Raising a lower bound one operator at a time: 3 electrons in 4 orbitals of the radical cation of pentatetraene

C₅H₄⁺, the radical cation of pentatetraene (SMILES C=C=C=C=C, with its heavy atoms numbered from the left). Its heavy atoms lie along z. Bond lengths in Å: C1–C2, C4–C5 1.30; C2–C3, C3–C4 1.28; C1–H7 1.08. We keep 3 electrons in 4 localized ROHF/6-31G orbitals of the doublet, and freeze the other 30. Filled in the mean field: 1 = σ(C1–H7). Half filled: 2 = p(C1) − p(C2) − px(C3) + p(C4) + p(C5). Empty: 3 = π*(C3–C4), 4 = σ*(C1–H7).

Let a_p and b_p remove an up and a down electron from orbital p, and E_pq = a_p†a_q + b_p†b_q. Then H = Σ h_pq E_pq + ½ Σ (pq|rs) (E_pq E_rs − δ_qr E_ps) is defined by these rounded integrals, with h_pq = h_qp and (pq|rs) = (qp|rs) = (rs|pq). Any others are set to zero. That can drop small repulsion integrals, apart from their mean field, which we add to h. With that and the rounding, this H is only a model of the active space. Energies are in millihartree.
h11 = −1820, h22 = −970, h33 = −514, h44 = −913, h12 = −27, h13 = −5, h14 = −42, h23 = 71, h24 = 32, h34 = −3
(11|11) = 681, (11|22) = 228, (11|33) = 157, (11|44) = 635, (22|22) = 301, (22|33) = 340, (22|44) = 219, (33|33) = 506, (33|44) = 152, (44|44) = 648
(12|12) = 12, (14|14) = 154, (23|23) = 50, (24|24) = 8
(11|12) = 35, (11|13) = 5, (11|14) = 12, (11|23) = −37, (11|24) = −21, (22|12) = −8, (22|14) = 30, (22|23) = −7, (22|24) = 9, (33|12) = −12, (33|13) = −5, (33|14) = 15, (33|23) = 31, (33|24) = 13, (44|12) = 36, (44|13) = 4, (44|14) = −27, (44|23) = −34, (44|24) = −25
(12|13) = −2, (12|14) = −11, (12|34) = −2, (13|23) = −3, (13|24) = −2, (14|23) = −9, (14|24) = 18

E₀ is the lowest energy of this finite-basis H for 3 electrons with total spin 1/2. ⟨H⟩ is linear in the moments γ_pq = ⟨E_pq⟩ and Γ(pq|rs) = ⟨E_pq E_rs⟩ − δ_qr γ_ps, the spin-free one- and two-electron reduced density matrices (RDMs). As H is real, we can take the state to be real, with γ_pq = γ_qp and Γ(pq|rs) = Γ(rs|pq) = Γ(qp|sr). Minimizing ⟨H⟩ over all values of the moments that meet a chosen set of necessary conditions is a semidefinite program, and gives a lower bound (the variational 2-RDM method, or bootstrap).

Our operators are the excitations E_pq, the triplet excitations M_pq = √6 b_p†a_q, the singlet pairs S_pq = b_q a_p + b_p a_q, the triplet pairs T_pq = √6 a_q a_p, the hole pairs S† and T†, and c_p = √2 a_p and c†. The square roots only clear fractions. Averaging a state over all directions of its spin leaves γ and Γ unchanged, so we always do so, for trial states too. Then γ and Γ determine the averages of our operators' products. Normal ordering gives
⟨E_pq†E_rs⟩ = δ_pr γ_qs + Γ(qp|rs)
⟨M_pq†M_rs⟩ = 3δ_pr γ_qs − Γ(qp|rs) − 2Γ(qs|rp)
⟨S_pq†S_rs⟩ = Γ(pr|qs) + Γ(ps|qr)
⟨T_pq†T_rs⟩ = Γ(pr|qs) − Γ(ps|qr)
For holes, add 2δ_pq w_rs + 2δ_rs w_pq − δ_ps w_rq − δ_rq w_ps to each Γ(pq|rs), where w = δ − γ.

The N-representability conditions that we impose are:
- Sum rules, two for the number of electrons and one for the total spin: R = Σ γ_pp − 3, R_pq = Σ_r Γ(pq|rr) − 2γ_pq and V = Σ Γ(pq|qp) are zero.
- Box bounds: 0 ≤ γ_pp ≤ 2, 0 ≤ Γ(pp|qq) ≤ 4, and any other γ is within ±1 and Γ within ±2.
- ⟨A†A⟩ ≥ 0 for each single operator A above.
- The square O†O has ⟨O†O⟩ ≥ 0 for every real combination O of the operators in a chosen basis, so that their moment matrix ⟨A†B⟩ is positive semidefinite. It has a block for each type of operator, and the constant 1 counts as type E. Complete blocks give the P (S, T), Q (S†, T†) and G (E, M) conditions.

This H is small enough to diagonalize, so we do that first. To make a trial state, we take the main kets of the exact lowest state, and optimize and round their amplitudes. This trial state, which we don't normalize, gives an upper bound. In its kets, pq creates the singlet pair a_p†b_q† + a_q†b_p†, pp creates a_p†b_p†, and a lone p creates a_p†.
ψ = 100|11 2⟩ − 9|44 2⟩ − |22 4⟩ + |44 1⟩
Its energy is U ≈ −3498.655, and its correlation energy, counted from its first ket, is 13.7. The orbitals hold 1.98, 1.00, 0.00 and 0.02 electrons. By the gap we mean U minus the lower bound, and by a gain or loss a rise or fall of the lower bound. We also solve with complete blocks beforehand, and use that bound and E₀ to judge our progress and decide when to stop.

We start with the operators that act only within orbitals {1, 4}:
Block E: 1, E11, E14, E41, E44
Block M: M11, M14, M41, M44
Block S: S11, S14, S44
Block S†: S11†, S14†, S44†
Block T: T14
Block T†: T14†
Block c: c1, c4
Block c†: c1†, c4†
The bound is then −5159.

At each step we look for single operators or small groups that would rule out the current minimizer, and shortlist them, mainly by cheap estimates that use ψ. We try each candidate by solving again, and keep the one that raises the bound most per operator. Those that we show or work through are picked afterwards: the winner, and a sample that favours large gains and violations. Choices are made before rounding, and ties or very near ties are broken arbitrarily. Gains, losses and computed bounds follow from the rounded gaps, so a very small gain or loss shows as zero. Moments, matrix entries, weights and other diagnostics are each rounded from unrounded values, so they can disagree in the last digits, or show as zero when small. Numbers are computed in floating point unless they are called proved. Proved bounds are rounded outwards, and the windows between them come from the printed numbers, as do percentages. By the minimizer we mean the optimal moments, taken near their analytic centre if they aren't unique.

In tables, O combines the new operators, and perhaps some already in the basis, so that its square has a negative average at the minimizer.

Steps 1 to 3, showing only what we keep:
step | gap | add | O | ⟨O†O⟩ | in ψ | gain
1 | 1660 | M12 | M11 − M12 | −12 | <0.1 | 458
2 | 1202 | M24 | M24 + M44 | −12 | <0.1 | 363
3 | 839 | E23 | E14 − E23 | −4.0 | 0.02 | 305

The dual solution is a certificate: it writes ⟨H⟩ as the bound plus nonnegative terms, such as weighted squares. A term's slack is its value in ψ, so the slacks add up to the gap and show where the bound, or ψ, falls short. In a tight certificate, an operator's square can therefore have a large weight only if the operator nearly annihilates ψ. A certificate's split into squares isn't unique, so squares that we quote in different places can come from different splits.

Step 4. The gap is 534. We try 50 candidates, and show 11.
Terms with most slack, taking at most one from each block: 51(2 + Γ(23|33)) has 102; 50(2 + Γ(23|23)) has 100; 25(2 − Γ(22|23)) has 50.
(a) The minimizer has Γ(14|22) = −2 (0.00 in ψ; coefficient 60 in ⟨H⟩, counting every term with this moment) and Γ(22|23) = 2 (0.00 in ψ; coefficient −14 in ⟨H⟩). For A = E22, B = E14 and C = E23,
⟨A†A⟩ = γ22 + Γ(22|22) = 0.99
⟨A†B⟩ = Γ(14|22) = −2, ⟨B†B⟩ = γ44 + Γ(14|41) = 0.03
⟨A†C⟩ = γ23 + Γ(22|23) = 2.02, ⟨B†C⟩ = Γ(14|32) = −0.02, ⟨C†C⟩ = γ33 + Γ(23|32) = 0.01
So O = A + 0.8B − 0.8C has ⟨O†O⟩ = −5.4, against 1.0 in ψ.
Adding E22 would constrain Γ(22|23) and Γ(14|22), whose box-bound terms have slack 50 + 23 = 73. It gains 212.
(b) The minimizer has Γ(22|24) = 1.95 (0.00 in ψ; coefficient 18 in ⟨H⟩), γ24 = −1 (0.00 in ψ; coefficient 64 in ⟨H⟩), γ22 = 0.99, γ44 = 0.03, Γ(22|22) = 0, Γ(22|44) = 0.03 and Γ(24|42) = −0.03. For O = M24 + 0.8 M22,
⟨O†O⟩ = [3γ44 − 2Γ(22|44) − Γ(24|42)] + 0.64[3γ22 − 3Γ(22|22)] + 1.6[3γ24 − 3Γ(22|24)] = 0.06 + 1.90 − 14.16 = −12.20, against 1.9 in ψ.
Adding M22 would constrain Γ(14|22) and γ24, whose box-bound terms have slack 23 + 2 = 25. It gains 19.
Gains from other candidates: E12 → 9; E31, E32 and E33 → 363; E33 → 212; M13 → 40; M31 → 25; M33 → 19; S13 → 9; S22 → 44; S22† and S23† → 193.
We keep E22. The new certificate has E22 in the square of E23 − 0.53 E11 − 0.31 E22 − 0.29 E14 − 0.1 E41 + 1.34 + …, with weight 124, and its cross terms with E22 supply 30 of the coefficient 60 of Γ(14|22) in ⟨H⟩.

Step 5. The gap is 322. We try 48 candidates, and show 8.
Slack in each block or other part of the certificate, leaving out any that rounds to zero: box bounds 308, E 3, M 11.
The off-diagonal moments that lower the minimizer's energy most, relative to ψ, are Γ(23|23) = −2 (0.00 in ψ; coefficient 50 in ⟨H⟩), γ24 = −1 (0.00 in ψ; coefficient 64 in ⟨H⟩) and Γ(24|33) = −2 (0.00 in ψ; coefficient 26 in ⟨H⟩).
The minimizer has Γ(12|43) = 2 (0.00 in ψ; coefficient −4 in ⟨H⟩) and Γ(13|42) = 2 (0.00 in ψ; coefficient −4 in ⟨H⟩). For A = S14† and B = S23†,
⟨A†A⟩ = 2 − γ11 − γ44 + Γ(11|44) + Γ(14|41) = 0.00
⟨A†B⟩ = Γ(12|43) + Γ(13|42) = 4, ⟨B†B⟩ = 2 − γ22 − γ33 + Γ(22|33) + Γ(23|32) = 1
So O = A − 0.9B has ⟨O†O⟩ = −6.4, against 0.81 in ψ.
Adding S23† would constrain Γ(12|13), Γ(12|43) and Γ(13|42), whose box-bound terms have slack 8 + 8 + 8 = 24. It gains 23.
Other candidates:
add | O | ⟨O†O⟩ | in ψ | gain
E32 | E23 + 0.8 E32 | −2.6 | 0.64 | 97
M13 | M11 − M13 | −12 | <0.1 | 40
M22 | M24 + 0.8 M22 | −12 | 1.9 | 19
M23 | M11 + M23 | −8.1 | <0.01 | 23
M43 | M43 − 0.5 M41 | −2.5 | 1.5 | 14
S13, S23 | S13 − S23 + 0.7 S11 | −17 | 1.9 | 57
S22† | S11† + S22† | −7.9 | 0.03 | 43
We keep E32. The new certificate has E32 in the square of E23 − 0.24 E14 + 0.1 E32 + 0.56 + …, with weight 257, and its cross terms with E32 supply all of the coefficient 50 of Γ(23|23) in ⟨H⟩.

Step 6. The gap is 225.2. We try 47 candidates.
Slack by part: box bounds 208, single operators 1, E 5, M 11.
Terms with most slack: 15(2 − Γ(13|33)) has 30; 12(2 + Γ(12|12)) has 24; 8.0(2 − Γ(12|33)) has 16.
Off the diagonal, the energy is lowered most by γ24 = −1 (0.00 in ψ; coefficient 64 in ⟨H⟩), Γ(24|33) = −2 (0.00 in ψ; coefficient 26 in ⟨H⟩) and Γ(12|33) = 2 (0.00 in ψ; coefficient −24 in ⟨H⟩).
As a check, we then solve for each operator not yet in block E, with these gains: E12 → 25.4; E13 → 79.2; E21 → 20.7; E24 → 23.3; E31 → 54.4; E33 → 0.0; E34 → 4.7; E42 → 20.8; E43 → 5.2.
And for each not yet in block M: M13 → 40.1; M21 → 27.7; M22 → 19.0; M23 → 23.1; M31 → 24.1; M32 → 20.9; M33 → 20.0; M34 → 14.7; M42 → 20.5; M43 → 14.0.
And for each not yet in block S: S12 → 6.4; S13 → 9.3; S22 → 43.7; S23 → 24.0; S24 → 9.5; S33 → 0.0; S34 → 0.0.
And for each not yet in block S†: S12† → 9.7; S13† → 19.7; S22† → 43.2; S23† → 23.5; S24† → 5.4; S33† → 0.0; S34† → 0.0.
And for each not yet in block T: T12 → 2.0; T13 → 0.0; T23 → 0.0; T24 → 7.4; T34 → 0.0.
And for each not yet in block T†: T12† → 3.6; T13† → 0.0; T23† → 0.0; T24† → 0.0; T34† → 0.0.
And for each not yet in block c: c2 → 1.6; c3 → 5.9.
The best of these is also the best of our candidates. We keep E13, which moves an electron from π*(C3–C4) to σ(C1–H7). Since E13 takes an electron from the nearly empty π*(C3–C4), it nearly annihilates ψ, and its square averages to about 0 there. The new certificate has E13 in the square of E13 + 0.49 E11 − 0.15 E23 − 1.24 + …, with weight 20, and its cross terms with E13 supply all of the coefficient −6 of Γ(13|32) in ⟨H⟩.

Step 7. The gap is 146.0. We try 45 candidates, and show 7.
Terms with most slack: 12(2 + Γ(12|12)) has 24; 8.0(2 − Γ(12|33)) has 16.
Off the diagonal, the energy is lowered most by γ24 = −1 (0.00 in ψ; coefficient 64 in ⟨H⟩), Γ(24|33) = −2 (0.00 in ψ; coefficient 26 in ⟨H⟩) and Γ(12|33) = 2 (0.00 in ψ; coefficient −24 in ⟨H⟩).
The minimizer has γ24 = −1 (0.00 in ψ; coefficient 64 in ⟨H⟩) and Γ(12|14) = 0.20 (0.01 in ψ; coefficient −22 in ⟨H⟩). For A = S11†, B = S24† and C = S44†,
⟨A†A⟩ = 4 − 4γ11 + 2Γ(11|11) = 0.08
⟨A†B⟩ = 2Γ(12|14) = 0.40, ⟨B†B⟩ = 2 − γ22 − γ44 + Γ(22|44) + Γ(24|42) = 0.97
⟨A†C⟩ = 2Γ(14|14) = −0.56, ⟨B†C⟩ = −2γ24 + 2Γ(24|44) = 2.00, ⟨C†C⟩ = 4 − 4γ44 + 2Γ(44|44) = 3.92
So O = A − 0.9B + 0.5C has ⟨O†O⟩ = −1.2, against 1.4 in ψ.
Adding S24† would constrain γ24, whose box-bound term has slack 2. It gains 5.5.
Other candidates:
add | O | ⟨O†O⟩ | in ψ | gain
E12, E21 | E12 − E13 + 0.9 E21 | −10 | 0.8 | 68.9
M22 | M24 + 0.8 M22 | −12 | 1.9 | 19.0
M43 | M12 + M43 | −3.9 | 0.02 | 8.0
S22 | S22 + S44 | −7.9 | 0.03 | 43.8
S22† | S11† + S22† | −7.9 | 0.03 | 43.1
T24† | T14† + 0.4 T24† | −0.77 | 0.48 | 0.0
We keep S22.

Step 8. The gap is 102.2. We try 44 candidates.
Off the diagonal, the energy is lowered most by γ24 = −1 (0.00 in ψ; coefficient 64 in ⟨H⟩), Γ(24|33) = −2 (0.00 in ψ; coefficient 26 in ⟨H⟩) and Γ(12|33) = 2 (0.00 in ψ; coefficient −24 in ⟨H⟩).
As a check, we then solve for each operator not yet in block E, with these gains: E12 → 29.2; E21 → 25.7; E24 → 27.4; E31 → 0.6; E33 → 0.0; E34 → 4.7; E42 → 26.3; E43 → 5.2.
And for each not yet in block M: M13 → 20.0; M21 → 2.8; M22 → 19.0; M23 → 23.1; M31 → 13.8; M32 → 14.8; M33 → 15.9; M34 → 11.9; M42 → 3.6; M43 → 7.9.
And for each not yet in block S: S12 → 11.1; S13 → 0.0; S23 → 24.1; S24 → 21.7; S33 → 3.6; S34 → 0.0.
And for each not yet in block S†: S12† → 5.9; S13† → 0.0; S22† → 0.8; S23† → 23.5; S24† → 2.8; S33† → 0.0; S34† → 0.0.
And for each not yet in block T: T12 → 1.9; T13 → 0.0; T23 → 0.0; T24 → 3.8; T34 → 0.0.
And for each not yet in block T†: T12† → 0.5; T13† → 0.0; T23† → 0.0; T24† → 0.0; T34† → 0.0.
And for each not yet in block c: c2 → 1.6; c3 → 5.9.
The same check in block c† gives only gains that round to zero.
The best of these is also the best of our candidates. We keep E12. Since E12 puts an electron into the nearly full σ(C1–H7), it nearly annihilates ψ, and its square averages to only 0.0082 there. The new certificate has E12 in the square of E44 + 0.81 E11 + 0.67 E12 − 0.021 E13 − 1.66 + …, with weight 141, and its cross terms with E12 supply all of the coefficient −4 of Γ(12|31) in ⟨H⟩.

Step 9. The gap is 73.0. We try 42 candidates, and show 10.
Slack by part: box bounds 64, E 4, M 4, S 1.
Off the diagonal, the energy is lowered most by γ24 = −1 (0.00 in ψ; coefficient 64 in ⟨H⟩), Γ(24|33) = −2 (0.00 in ψ; coefficient 26 in ⟨H⟩) and Γ(12|41) = 0.99 (0.00 in ψ; coefficient −22 in ⟨H⟩).
The minimizer has Γ(12|43) = 2 (0.00 in ψ; coefficient −4 in ⟨H⟩) and Γ(13|42) = 2 (0.00 in ψ; coefficient −4 in ⟨H⟩). For A = S14† and B = S23†,
⟨A†A⟩ = 2 − γ11 − γ44 + Γ(11|44) + Γ(14|41) = 0.01
⟨A†B⟩ = Γ(12|43) + Γ(13|42) = 4, ⟨B†B⟩ = 2 − γ22 − γ33 + Γ(22|33) + Γ(23|32) = 1.00
So O = A − 0.9B has ⟨O†O⟩ = −6.4, against 0.81 in ψ.
Adding S23† would constrain Γ(12|13), Γ(12|43) and Γ(13|42), whose box-bound terms have slack 8 + 8 + 8 = 24. It gains 23.6.
Other candidates:
add | O | ⟨O†O⟩ | in ψ | gain
E24 | E13 − E24 | −4.0 | 0.01 | 30.0
E24, E31, E42 | E13 − E24 − 0.7 E42 + 0.6 E31 | −10 | 1.2 | 48.2
E42 | E13 − 0.8 E42 | −2.6 | 0.63 | 26.7
M13 | M13 + M24 | −12 | <0.1 | 12.0
M22 | M24 + 0.8 M22 | −12 | 1.9 | 11.2
M31 | M12 + 0.6 M31 | −5.0 | 2.2 | 14.2
S23 | S14 − S23 | −8.0 | <0.01 | 24.0
T12†, T34† | T12† − 0.3 T34† | −0.63 | 0.56 | 6.7
c2 | c4 + 0.6 c2 | −0.82 | 0.38 | 1.7
We keep E24.

Step 10. The gap is 43.0. We try 40 candidates, and show 8.
Terms with most slack: 4.0(2 − Γ(12|13)) has 8; 4.0(2 − Γ(12|34)) has 8; 4.0(2 − Γ(12|43)) has 8.
Off the diagonal, the energy is lowered most by Γ(12|13) = 2 (0.00 in ψ; coefficient −4 in ⟨H⟩), Γ(12|34) = 2 (0.00 in ψ; coefficient −4 in ⟨H⟩), Γ(12|43) = 2 (0.00 in ψ; coefficient −4 in ⟨H⟩) and Γ(13|24) = 2 (0.00 in ψ; coefficient −4 in ⟨H⟩).
The minimizer has Γ(12|13) = 2 (0.00 in ψ; coefficient −4 in ⟨H⟩), Γ(11|11) = 1.97, Γ(22|33) = 0 and Γ(23|32) = 0. For O = S23 − 0.6 S11,
⟨O†O⟩ = [Γ(22|33) + Γ(23|32)] + 0.72Γ(11|11) − 2.4Γ(12|13) = 0.00 + 1.42 − 4.80 = −3.38, against 1.4 in ψ.
Adding S23 would constrain Γ(12|13) and Γ(12|43), whose box-bound terms have slack 8.0 + 8.0 = 16.0. It gains 16.1.
Other candidates:
add | O | ⟨O†O⟩ | in ψ | gain
E21 | E13 − 0.8 E21 | −2.6 | 0.63 | 8.3
E31 | E24 − 0.6 E31 | −1.7 | 0.72 | 15.7
E34 | E12 − E34 | −4.0 | 0.02 | 13.4
M13 | M13 + M24 | −8.0 | 0.02 | 8.0
M23 | M14 + M23 | −7.9 | 0.05 | 15.3
M31 | M12 + 0.6 M31 | −5.0 | 2.2 | 14.2
M43 | M12 + M43 | −3.9 | 0.02 | 7.9
We keep S23.

Step 11. The gap is 26.93. We try 38 candidates, and show 9.
Slack by part: box bounds 22.0, E 3.6, M 0.5, S 0.8.
Terms with most slack: 4.0(2 − Γ(12|34)) has 8; 4.0(2 − Γ(13|24)) has 8.
(a) The minimizer has Γ(12|34) = 2 (0.00 in ψ; coefficient −4 in ⟨H⟩), γ33 = 0.01, γ44 = 0.02, Γ(11|44) = 0, Γ(14|32) = 0.00, Γ(14|41) = 0, Γ(22|33) = 0 and Γ(23|32) = 0. For O = M14 + M23,
⟨O†O⟩ = [3γ44 − 2Γ(11|44) − Γ(14|41)] + [3γ33 − 2Γ(22|33) − Γ(23|32)] − 2[2Γ(12|34) + Γ(14|32)] = 0.06 + 0.03 − 8.00 = −7.91, against 0.05 in ψ.
Adding M23 would constrain Γ(12|34), Γ(13|24) and γ34, whose box-bound terms have slack 8.0 + 8.0 + 6.0 = 22.0. It gains 15.25.
(b) The minimizer has γ34 = 1 (0.00 in ψ; coefficient −6 in ⟨H⟩). For A = T13† and B = T14†,
⟨A†A⟩ = 6 − 3γ11 − 3γ33 + Γ(11|33) − Γ(13|31) = 0.05
⟨A†B⟩ = −3γ34 + Γ(11|34) − Γ(13|41) = −1.50, ⟨B†B⟩ = 6 − 3γ11 − 3γ44 + Γ(11|44) − Γ(14|41) = 0.02
So O = A + B has ⟨O†O⟩ = −2.9, against 0.05 in ψ.
Adding T13† would constrain γ34, whose box-bound term has slack 6.0. It gains 0.00.
Gains from other candidates: E42 → 10.04; E43 → 13.71; M32 → 7.41; M43 → 7.89; S13 → 0.07; T13 and T24 → 8.79; c3 → 5.93.
We keep M23. The new certificate has M23 in the square of M23 + 0.11 M12 + 0.09 M11 + 0.06 M14 + …, with weight 16, and its cross terms with M23 supply all of the coefficient −4 of Γ(12|34) in ⟨H⟩.

Step 12. The gap is 11.68. We try 35 candidates, and show 7.
Terms with most slack: 3.0(2 − Γ(22|34)) has 6.0; the square of E23 − 0.25 E11 − 0.24 E44 + 0.56 + … with weight 238 has 2.7.
Off the diagonal, the energy is lowered most by γ34 = 1.00 (0.00 in ψ; coefficient −6 in ⟨H⟩), Γ(23|23) = −0.09 (0.00 in ψ; coefficient 50 in ⟨H⟩), γ24 = −0.06 (0.00 in ψ; coefficient 64 in ⟨H⟩) and Γ(14|24) = −0.09 (−0.01 in ψ; coefficient 36 in ⟨H⟩).
The minimizer has γ34 = 1.00 (0.00 in ψ; coefficient −6 in ⟨H⟩), Γ(13|41) = −0.99 (0.00 in ψ; coefficient 0 in ⟨H⟩), γ33 = 0.01, γ44 = 0.02, Γ(11|33) = 0.01, Γ(11|34) = 0.00, Γ(11|44) = 0.00, Γ(13|31) = 0.00 and Γ(14|41) = 0.00. For O = M13 − M14,
⟨O†O⟩ = [3γ33 − 2Γ(11|33) − Γ(13|31)] + [3γ44 − 2Γ(11|44) − Γ(14|41)] − 2[3γ34 − 2Γ(11|34) − Γ(13|41)] = 0.01 + 0.06 − 7.98 = −7.91, against 0.05 in ψ.
Adding M13 gains 0.06. The new minimizer satisfies this square mainly by moving Γ(11|34) from 0.00 to 2.
Other candidates:
add | O | ⟨O†O⟩ | in ψ | gain
E34 | E34 − 0.8 E22 | −2.5 | 0.66 | 5.96
E42 | E13 − 0.7 E32 − 0.7 E42 | −0.37 | 1.0 | 2.78
M43 | M43 − M44 | −6.0 | <0.01 | 1.95
S24 | S23 − S24 | −2.0 | 0.01 | 6.59
S22† | S11† + S22† | −0.49 | 0.033 | 0.92
T23, T24 | T23 − T24 | −6.0 | 0.02 | 6.85
We keep S24.

Step 13. The gap is 5.09. We try 33 candidates, and show 7.
Off the diagonal, the energy is lowered most by γ24 = −0.08 (0.00 in ψ; coefficient 64 in ⟨H⟩), Γ(23|23) = −0.09 (0.00 in ψ; coefficient 50 in ⟨H⟩), Γ(11|12) = −0.029 (0.000 in ψ; coefficient 70 in ⟨H⟩) and Γ(12|41) = 0.08 (0.00 in ψ; coefficient −22 in ⟨H⟩).
The minimizer has γ12 = −0.034 (−0.001 in ψ; coefficient −54 in ⟨H⟩). For A = M11, B = M43 and C = M12,
⟨A†A⟩ = 3γ11 − 3Γ(11|11) = 0.012
⟨A†B⟩ = −Γ(11|34) − 2Γ(13|41) = −0.012, ⟨B†B⟩ = 3γ33 − 2Γ(33|44) − Γ(34|43) = 0.017
⟨A†C⟩ = 3γ12 − 3Γ(11|12) = −0.013, ⟨B†C⟩ = −Γ(12|34) − 2Γ(14|32) = −0.010, ⟨C†C⟩ = 3γ22 − 2Γ(11|22) − Γ(12|21) = 0.022
So O = A + 0.8B + 0.7C has ⟨O†O⟩ = −0.015, against 0.0086 in ψ.
Adding M43 gains 0.00.
Other candidates:
add | O | ⟨O†O⟩ | in ψ | gain
E21 | E12 + 0.1 E21 | −0.0042 | 0.018 | 0.22
E42 | E13 − 0.2 E42 − 0.1 E32 | −0.031 | 0.050 | 1.08
M32 | M14 + 0.1 M32 − 0.1 M41 | −0.044 | 0.031 | 0.67
S33 | S22 + S33 | −0.35 | <0.001 | 2.66
S22† | S11† + S22† | −0.31 | 0.033 | 0.58
T13 | T14 + 0.9 T13 | −0.012 | 0.0003 | 0.00
We keep S33, which takes a singlet pair from π*(C3–C4). The new certificate has S33 in the square of S33 + 0.13 S23 + 0.09 S22, with weight 142, and its cross terms with S33 supply 49 of the coefficient 50 of Γ(23|23) in ⟨H⟩.

Step 14. The gap is 2.426. We try 28 candidates, and show 9.
(a) The minimizer has Γ(14|24) = −0.06 (−0.01 in ψ; coefficient 36 in ⟨H⟩) and Γ(13|23) = 0.05 (0.00 in ψ; coefficient −6 in ⟨H⟩). For A = S44, B = S33, C = S12 and D = S11,
⟨A†A⟩ = 2Γ(44|44) = 0.031
⟨A†B⟩ = 2Γ(34|34) = −0.001, ⟨B†B⟩ = 2Γ(33|33) = 0.000
⟨A†C⟩ = 2Γ(14|24) = −0.122, ⟨B†C⟩ = 2Γ(13|23) = 0.10, ⟨C†C⟩ = Γ(11|22) + Γ(12|21) = 0.99
⟨A†D⟩ = 2Γ(14|14) = −0.35, ⟨B†D⟩ = 2Γ(13|13) = 0.01, ⟨C†D⟩ = 2Γ(11|12) = −0.06, ⟨D†D⟩ = 2Γ(11|11) = 3.95
So O = A − 0.8B + 0.2C + 0.1D has ⟨O†O⟩ = −0.043, against 0.033 in ψ.
Adding S12 gains 1.120.
(b) The minimizer has Γ(12|44) = −0.008 (−0.002 in ψ; coefficient 72 in ⟨H⟩), Γ(14|42) = 0.005 (0.001 in ψ; coefficient 36 in ⟨H⟩), Γ(11|44) = 0.001, Γ(14|41) = 0.001, Γ(22|44) = 0.016 and Γ(24|42) = −0.006. For O = T14 + 0.5 T24,
⟨O†O⟩ = [Γ(11|44) − Γ(14|41)] + 0.25[Γ(22|44) − Γ(24|42)] + [Γ(12|44) − Γ(14|42)] = 0.0000 + 0.0055 − 0.0130 = −0.0075, against 0.0037 in ψ.
Adding T24 gains 0.405.
(c) The minimizer has Γ(12|12) = −0.09 (0.00 in ψ; coefficient 12 in ⟨H⟩), γ11 = 1.98, γ22 = 1.00, Γ(11|11) = 1.98 and Γ(22|22) = 0.00. For O = S22† + 0.9 S11†,
⟨O†O⟩ = [4 − 4γ22 + 2Γ(22|22)] + 0.81[4 − 4γ11 + 2Γ(11|11)] + 3.6Γ(12|12) = 0.00 + 0.03 − 0.32 = −0.29, against 0.027 in ψ.
Adding S22† gains 0.836.
Gains from other candidates: E21 → 0.173; E42 → 0.848; E43 → 0.187; M42 → 0.727; S34 → 0.003; T12 → 0.130.
We keep S12. The new certificate has S12 in the square of S44 − 0.23 S33 + 0.13 S14 + 0.05 S12 + …, with weight 140, and its cross terms with S12 supply 26 of the coefficient 36 of Γ(14|24) in ⟨H⟩.

Step 15. The gap is 1.306. We try 31 candidates, and show 10.
Terms with most slack: the square of S22 − 0.31 S23 − 0.07 S14 + 0.05 S33 + … with weight 77 has 0.44; the square of E14 − 0.37 E44 − 0.36 E11 + 0.69 + … with weight 164 has 0.23; the square of M23 + 0.72 M44 − 0.25 M14 − 0.17 M24 + … with weight 52 has 0.13.
add | O | ⟨O†O⟩ | in ψ | gain
E21 | E12 + 0.6 E24 + 0.1 E21 | −0.0080 | 0.021 | 0.290
E21, E42, E43 | E12 − 0.5 E43 + 0.1 E21 + 0.1 E42 | −0.018 | 0.028 | 0.530
E43 | E43 − 0.8 E12 | −0.0073 | 0.0053 | 0.157
M13 | M13 − 0.8 M11 | −0.010 | 0.0002 | 0.005
M21 | M14 − 0.4 M12 − 0.1 M41 + 0.06 M21 | −0.0062 | 0.012 | 0.148
M22 | M14 − 0.1 M41 − 0.06 M22 | −0.0078 | 0.012 | 0.138
S34 | S22 + S34 | −0.15 | <0.001 | 0.147
S22† | S22† + 0.9 S11† | −0.22 | 0.027 | 0.500
S24† | S11† + 0.1 S44† − 0.07 S24† | −0.0035 | 0.0029 | 0.034
T23 | T23 − 0.9 T14 | −0.0078 | 0.00024 | 0.005
We keep S22†.

Step 16. The gap is 0.806. We try 30 candidates, and show 10.
add | O | ⟨O†O⟩ | in ψ | gain
E21 | E14 − 0.4 E24 + 0.08 E41 − 0.06 E21 − 0.05 E32 | −0.0017 | 0.0065 | 0.165
E42 | E12 + 0.1 E42 | −0.0061 | 0.018 | 0.191
M22 | M14 − 0.1 M41 − 0.05 M22 | −0.0056 | 0.0087 | 0.099
M32 | M14 − 0.1 M12 − 0.09 M41 + 0.03 M32 | −0.0011 | 0.0035 | 0.029
M42 | M23 − 0.06 M42 | −0.0084 | 0.011 | 0.072
S34 | S22 + S34 | −0.23 | <0.001 | 0.141
S12†, S24† | S12† + 0.1 S24† | −0.0052 | 0.018 | 0.104
S24† | S11† + 0.09 S44† − 0.05 S24† | −0.0028 | 0.00089 | 0.084
S34† | S22† + 0.06 S34† | −0.0042 | 0.0075 | 0.009
T23 | T23 − 0.9 T14 | −0.0074 | 0.00024 | 0.005
We keep E42.

Step 17. The gap is 0.615. We try 29 candidates, and show 11.
Terms with most slack: the square of E14 − 0.42 E44 − 0.41 E11 + 0.8 + … with weight 324 has 0.24; the square of M44 + 0.55 M23 − 0.49 M14 + 0.49 M11 + … with weight 74 has 0.07.
(a) The minimizer has Γ(24|33) = −0.0018 (0.0000 in ψ; coefficient 26 in ⟨H⟩). For A = M23 and B = M43,
⟨A†A⟩ = 3γ33 − 2Γ(22|33) − Γ(23|32) = 0.0006
⟨A†B⟩ = −Γ(23|34) − 2Γ(24|33) = 0.0036, ⟨B†B⟩ = 3γ33 − 2Γ(33|44) − Γ(34|43) = 0.0010
So O = A − B has ⟨O†O⟩ = −0.0056, against 0 in ψ.
Adding M43 gains 0.000. The new minimizer satisfies this square mainly by moving Γ(23|34) from 0 to 0.0036.
(b) The minimizer has Γ(12|14) = 0.029 (0.010 in ψ; coefficient −22 in ⟨H⟩) and Γ(14|23) = 0.020 (0.000 in ψ; coefficient −18 in ⟨H⟩). For A = E14, B = E41, C = E21 and D = E32,
⟨A†A⟩ = γ44 + Γ(14|41) = 0.01574
⟨A†B⟩ = Γ(14|14) = −0.1726, ⟨B†B⟩ = γ11 + Γ(14|41) = 1.984
⟨A†C⟩ = Γ(12|14) = 0.0289, ⟨B†C⟩ = Γ(12|41) = −0.002, ⟨C†C⟩ = γ11 + Γ(12|21) = 0.99
⟨A†D⟩ = Γ(14|23) = 0.0196, ⟨B†D⟩ = Γ(14|32) = 0.00, ⟨C†D⟩ = Γ(12|32) = 0.00, ⟨D†D⟩ = γ22 + Γ(23|32) = 1.00
So O = A + 0.09B − 0.03C − 0.02D has ⟨O†O⟩ = −0.00047, against 0.00090 in ψ.
Adding E21 gains 0.153.
Gains from other candidates: M21 → 0.048; M22 → 0.049; M42 → 0.004; S34 → 0.045; S12† and S24† → 0.076; S23† → 0.014; S24† → 0.076; T23 → 0.001; T23 and T24 → 0.002.
We keep E21.

With 17 operators added, the bound is −3499.117 and the gap is 0.462. We stop here, because little is left to gain in this way.

Gains from completing one block: E → 0.102; M → 0.216; S → 0.055; S† → 0.042; T → 0.080; T† → 0.000.
Completing every block, which gives all of P, Q and G, would leave a gap of 0.188. Adding the T1 and T2 conditions as well, ⟨O†O + OO†⟩ ≥ 0 for every cubic O, would leave 0.156.

To see which of the first 16 choices still matter, we take each out of the final basis in turn:
operators | gain when added | loss if removed now
M12 | 458 | 0.006
M24 | 363 | 6.04
E23 | 305 | 32.3
E22 | 212 | 5.97
E32 | 97 | 0.494
E13 | 79.2 | 52.1
S22 | 43.8 | 2.98
E12 | 29.2 | 0.724
E24 | 30.0 | 2.367
S23 | 16.1 | 13.99
M23 | 15.25 | 13.95
S24 | 6.59 | 6.03
S33 | 2.66 | 2.71
S12 | 1.120 | 0.255
S22† | 0.500 | 0.401
E42 | 0.191 | 0.179

Every eigenstate is also stationary, with ⟨[H, E_pq]⟩ = 0, which is linear in the same moments.
This is what the most violated of these conditions would have gained at step 6, where the gap was 225.2 and our choice gained 79.2:
condition | value at the minimizer | gain
⟨[H, E12]⟩ = 0 | −1035 | 6.1
⟨[H, E13]⟩ = 0 | −3306 | 19.7
⟨[H, E23]⟩ = 0 | −92 | 0.0
⟨[H, E24]⟩ = 0 | 407 | 0.0
⟨[H, E34]⟩ = 0 | −225 | 0.0
Imposing them for all p and q gains 26.6 at that step, 0.000 with the final basis, and 0.000 with complete blocks.

For a proof in whole numbers, we take the conditions that we chose, and leave out operators or split blocks wherever that loses little. We then search for whole numbers near their sum-of-squares certificate for 100⟨H⟩, by lattice reduction and simulated annealing, having found nothing good enough for 40⟨H⟩. Each Gram matrix Z below is given by its lower triangle. It is positive semidefinite, since in Gaussian elimination every pivot is positive, and so Σ Z_AB ⟨A†B⟩ ≥ 0.

1: 125352
E14: 3754 40243
E11: −58965 −2439 27924
E44: −58509 −2990 27681 27487
E23: 5992 −737 −3312 −2703 9520
E13: −2509 0 1000 900 −300 4096
E22: −7472 1432 3141 3159 517 548 1196
E12: −9766 −1889 4611 4644 −11 −842 521 1173
E24: 8309 1407 −3943 −3942 162 0 −414 −740 624
E41: 402 3520 −241 −295 −157 0 108 −176 130 309
E42: −376 490 172 170 25 −148 34 55 −18 42 14
E32: −51 −717 33 45 42 −16 −21 39 −25 −63 −8 13
E21: 50 −608 −9 0 9 −48 −37 32 −15 −53 −6 11 10
Pivots: 125352, 40131, 176, 31, 826, 1544, 0.05, 49, 23, 0.04, 0.08, 0.008, 0.01

M44: 15932
M23: 0 2945
M11: 6479 −321 2693
M14: −2766 100 −1152 567
M24: −1200 −154 −471 195 103
M41: 283 26 114 −56 −22 6
Pivots: 15932, 2945, 23, 72, 3.7, 0.02

S44: 21409
S23: 0 15504
S33: 0 1921 11847
S22: 186 −227 1229 3595
S14: −4182 −200 0 373 1337
S24: −1814 −308 0 −10 546 265
S11: 1877 −76 0 13 −367 −158 165
S12: 557 −48 −142 −42 −100 −40 49 17
Pivots: 21409, 15504, 11609, 3454, 470, 30, 0.05, 0.02

S11†: 1514
S22†: 271 121
S44†: 129 23 11
Pivots: 1514, 72, 0.008

Single squares, with |O|² = O†O: 17092|T23|² + 4096|T13|²
Sum rules: −72660 R + 10847 R11 − 2400 R12 − 1000 R13 + 3000 R14 + 5654 R22 − 1484 R23 + 2600 R24 + 661 R33 + 9869 R44
Subtract the averages of all these from 100⟨H⟩. For example, these coefficients of 100⟨H⟩ split as follows:
γ12: −5400 = −10200 (E) + 4800 (sum rules)
γ24: 6400 = 11600 (E) − 5200 (sum rules)
Γ(12|14): −2200 = −1568 (E) − 632 (S)
Γ(12|21): 1200 = 1183 (E) + 17 (S)
Γ(12|44): 7200 = 9288 (E) − 780 (M) + 1092 (S) − 2400 (sum rules)
Γ(14|14): 15400 = 7040 (E) + 336 (M) + 7508 (S) + 516 (S†)
Γ(14|24): 3600 = 1240 (E) + 132 (M) + 2228 (S)
Γ(24|42): 800 = 638 (E) − 103 (M) + 265 (S)
The remainder is −349916 + 131γ33 + 96Γ(11|33) + 189Γ(11|44) + 768Γ(22|22) + 979Γ(22|33) + 945Γ(33|33) + 4670Γ(33|44), which by the box bounds is at least −349916.
So E₀ ≥ −349916/100. The computed bound was −3499.117, so this shorter proof gives up 0.043.

With the trial state, we have proved −3499.160 ≤ E₀ ≤ −3498.654, a window of 0.506, or 3.7% of ψ's correlation energy. Our earlier diagonalization gave E₀ ≈ −3498.811, so the lower bound is off by 0.349 and the upper by 0.157.